Quantum bond vibrations in an acyclic C₁₄H₁₆ skeleton

In a Su–Schrieffer–Heeger model without Coulomb terms, 14 π electrons in all, each of spin ½, move on 14 carbon atoms, bonded along 1–2–3–4–5–6–7–8–9–10–11, 3–14, 4–12–13. The one-electron matrix h has −t on each of the 13 bonds, and each t is the coordinate of its own untruncated oscillator, with the potential (t − 1)²/κ and the quantum ω. In units of an unstrained bond's hopping, κ = 0.6 and ω = 0.05. Enclose the ground energy E, counted from the free oscillators' zero-point energy.

Bounds are rounded outwards (lower ones down, upper ones up), and both terms of a bond's energy are rounded so as to lower it. The tables' gaps come from the printed numbers.

At t = 1, det(x + h) = x¹⁴ − 13x¹² + 64x¹⁰ − 151x⁸ + 178x⁶ − 99x⁴ + 22x² − 1. The occupied Hückel levels are −2.161, −1.827, −1.478, −1.271, −0.837, −0.658, −0.245, which before rounding give −16.953. A Lewis structure that doubles 1–2, 3–14, 4–5, 6–7, 8–9, 10–11, 12–13, at t = 1.6, gives E ≤ −7·2.6 = −18.2.

At any geometry the electrons' energy is at least −tr|X|, with X = h − μ, and tr|X| ≤ tr(A + XA⁻¹X)/2 for every matrix A > 0. That is quadratic in the t's, so H lies above a set of softened harmonic oscillators. For μ = 0 and a diagonal A, each atom adds −A/2. A bond gains −ct², with c the mean of 1/A on its two atoms, and its ground energy is −c/(1 − κc) + (ω/2)(√(1 − κc) − 1).
A = 2, as in McClelland's bound, gives E ≥ −14·1 − 13(0.7143 + 0.0041) = −23.3392. Better, take A = 1.5 on the four atoms with one bond, 2 on the eight atoms with two bonds and 2.4 on the two atoms with three bonds:
three bonds of type 1–2: c = 7/12, 1 − κc = 13/20, energy −0.8975 − 0.0049
one bond of type 1–3: c = 13/24, 1 − κc = 27/40, energy −0.8025 − 0.0045
five bonds of type 2–2: c = 1/2, 1 − κc = 7/10, energy −0.7143 − 0.0041
three bonds of type 2–3: c = 11/24, 1 − κc = 29/40, energy −0.6322 − 0.0038
one bond of type 3–3: c = 5/12, 1 − κc = 3/4, energy −0.5556 − 0.0034
So E ≥ −(4·1.5 + 8·2 + 2·2.4)/2 − 3·0.9024 − 1·0.807 − 5·0.7184 − 3·0.636 − 1·0.559 = −22.9732.

From above, relaxing the bonds to t = 1 + κp, with p the bond order, moves the levels to −2.89, −2.52, −2.08, −1.83, −1.27, −1.07, −0.48, at an elastic cost of 3.696. From the unrounded levels, that determinant gives E ≤ −20.575, and mixing in states with one phonon and one electron–hole pair gives E ≤ −20.591 (30 ms). The unrounded levels' HOMO–LUMO gap goes from 0.490 to 0.959. The tables give upper minus lower bound relative to the upper bound's gain over Hückel, here 3.638. The choice A = |X|, with μ at the Fermi level, makes the inequality exact at one geometry. At the relaxed one its diagonal is 1.47, 1.88, 2.16, 2.01, 1.74, 1.79, 1.76, 1.81, 1.73, 1.92, 1.39, 1.89, 1.42, 1.31. The first two rows are worked above, and each later bound is a separate certificate with a full matrix A.
A | E ≥ | gap
a number | −23.3392 | 76%
by number of bonds | −22.9732 | 65%
|X| with every t ≈ 1.39 | −21.291 | 19%
|X| at the relaxed geometry | −20.665 | 2.0%
optimized (10 ms) | −20.664 | 2.0%

At the relaxed geometry the comparison potential touches the true one and is convex, so for classical nuclei that geometry is the global minimum (to 10⁻⁶ in energy). The optimized A leaves frequencies of 0.56, 0.60, 0.63, 0.64, 0.66, 0.71, 0.74, 0.79, 0.80, 0.82, 0.84, 0.85, 0.86 times ω. Against the determinant it loses 0.089, 0.83% of that in the potential's minimum and 99.17% in zero-point energy, while the phonon admixture gains 0.016. Uncertified:
bonds | Hückel p | relaxed t | mean t in the lower bound
1–2 | 0.91 | 1.56 | 1.56
2–3 | 0.41 | 1.20 | 1.20
3–4 | 0.41 | 1.22 | 1.22
3–14 | 0.80 | 1.52 | 1.51
4–5 | 0.68 | 1.45 | 1.45
4–12 | 0.45 | 1.23 | 1.23
5–6 | 0.57 | 1.29 | 1.30
6–7 | 0.71 | 1.47 | 1.46
7–8 | 0.55 | 1.28 | 1.29
8–9 | 0.74 | 1.49 | 1.48
9–10 | 0.50 | 1.25 | 1.25
10–11 | 0.85 | 1.54 | 1.54
12–13 | 0.88 | 1.55 | 1.55

one change | range of relaxed t | E ≥, relaxed A | E ≥, optimized A | E ≤ | gap
ω = 0.03 | as above | −20.629 | −20.629 | −20.585 | 1.2%
ω = 0.3 | as above | −21.109 | −21.084 | −20.664 | 11%
ω = 0.5 | as above | −21.464 | −21.401 | −20.712 | 18%
ω = 1 | as above | −22.352 | −22.141 | −20.810 | 35%
κ = 0.1 | 1.04 to 1.09 | −17.566 | −17.566 | −17.550 | 2.7%
κ = 0.2 | 1.08 to 1.18 | −18.181 | −18.181 | −18.151 | 2.5%
κ = 0.3 | 1.11 to 1.28 | −18.798 | −18.798 | −18.755 | 2.4%
κ = 1.2 | 1.35 to 2.15 | −24.478 | −24.477 | −24.365 | 1.5%
κ = 1.5 | 1.40 to 2.44 | −26.423 | −26.422 | −26.298 | 1.3%